The one-dimensional exponential model of [Be–Li]³⁺

Four electrons on a continuous line repel by w(r) = exp(−r/2), in atomic units. Fixed nuclei of charges 4 and 3 at x = −0.5 and 0.5 attract each with v(x) = −4 exp(−|x + 0.5|/2) − 3 exp(−|x − 0.5|/2). E is the lowest singlet, and E′ the lowest triplet. Nuclear repulsion is not included.

Bounds, including those on v and orbital energies, are rounded outwards (lower ones down, upper ones up). Gaps come from the printed numbers.

Cutting the line at ±8 with Neumann conditions can only lower E, and v ≥ −0.137 outside. With one, two, three or four electrons out there, their repulsion dropped and the rest bounded as below, the energy is at least −11.409 − 0.137 = −11.546, −9.040 − 2 × 0.137 = −9.314, −4.884 − 3 × 0.137 = −5.295 or −4 × 0.137 = −0.548. So a lower bound for |x| < 8 holds on the whole line, up to −11.546.

At the nuclei, v(−0.5) = −4 − 3 exp(−0.5) = −5.820 and v(0.5) = −4 exp(−0.5) − 3 = −5.426. Inside the cuts, orbitals 1 to 6 have energies of at least −4.884, −3.477, −2.356, −1.633, −1.047, −0.648. Dropping w gives E ≥ −2 × 4.884 − 2 × 3.477 = −16.722.

A preliminary trial state gives E ≤ −13.22. Bazley's inequality w ≥ P[P(w + c)⁻¹P]⁻¹P − c holds for any projection P and shift c > 0. If P keeps the orbital products with energy under the cutoff −13.22 + 6c, all others stay at or above −13.22, and a finite matrix gives the bound. Projected singly, the pairs in the orbitals (1,1,2,2), even or odd under exchange, would trade means for harmonic means:
pair | number | ⟨w⟩ | 1/⟨1/(w + 0.2)⟩ − 0.2
(1,1) even | 1 | 0.737 | 0.703
(1,2) odd | 3 | 0.620 − 0.098 ≈ 0.522 | 0.491
(1,2) even | 1 | 0.620 + 0.098 ≈ 0.718 | 0.676
(2,2) even | 1 | 0.587 | 0.510
First order is about −16.722 + 0.737 + 3 × 0.522 + 0.718 + 0.587 ≈ −13.114. The cutoff −12.02 keeps 30 singlets and gives −13.250. The best trial state's main configurations in the first eight orbitals have these uncertified weights.
orbitals | energy | in that matrix's lowest state | in the best trial state
(1,1,2,2) | −2 × 4.884 − 2 × 3.477 = −16.722 | 0.9397 | 0.9360
(1,1,2,4) | −2 × 4.884 − 3.477 − 1.633 = −14.878 | 0.0419 | 0.0448
(1,2,2,3) | −4.884 − 2 × 3.477 − 2.356 = −14.194 | 0.0136 | 0.0139
(1,1,3,3) | −2 × 4.884 − 2 × 2.356 = −14.480 | 0.0041 | 0.0043
(1,1,2,6) | −2 × 4.884 − 3.477 − 0.648 = −13.893 | 0.0004 | 0.0004
all others | – | 0.0003 | 0.0006

Rayleigh–Ritz with walls at ±8 gives upper bounds, and gaps are relative to w's effect, 3.49.
c | cutoff | Neumann states | lower | upper | gap | time
0.2 | −12.02 | 30 | −13.250 | −13.226 | 0.69% | 80 ms
0.5 | −10.22 | 91 | −13.2364 | −13.2274 | 0.26% | 0.12 s
1 | −7.22 | 422 | −13.2312 | −13.2280 | 0.092% | 0.32 s
1.5 | −4.22 | 1355 | −13.2297 | −13.2282 | 0.043% | 1.9 s
So −13.2297 ≤ E ≤ −13.2282. Removing electrons in turn (the least spin is lowest, by Lieb–Mattis) leaves [Be–Li]⁴⁺ in [−11.40770, −11.40708], costing 1.82050 to 1.82262, then [Be–Li]⁵⁺ in [−9.03931, −9.03929], costing 2.36777 to 2.36841, then [Be–Li]⁶⁺ in [−4.88373, −4.88372], costing 4.15556 to 4.15559.

The same method encloses the other state.
state | bound without w (inside the cuts) | main orbitals and weight | lower | upper | minus E
lowest triplet | −15.601 | (1,1,2,3), 90% | −12.5100 | −12.5075 | [0.7182, 0.7222]

Moving the two nuclei gives:
distance | nuclear repulsion | that plus E | E′ − E
0.5 | 12w(0.5) = 9.3456 | [−4.3191, −4.3157] | [0.6388, 0.6451]
1 | 12w(1) = 7.27837 | [−5.9514, −5.9498] | [0.7182, 0.7222]
1.5 | 12w(1.5) = 5.6684 | [−6.9820, −6.9792] | [0.7632, 0.7702]
2.5 | 12w(2.5) = 3.4381 | [−7.9291, −7.9250] | [0.7151, 0.7225]
The total falls at each step outwards.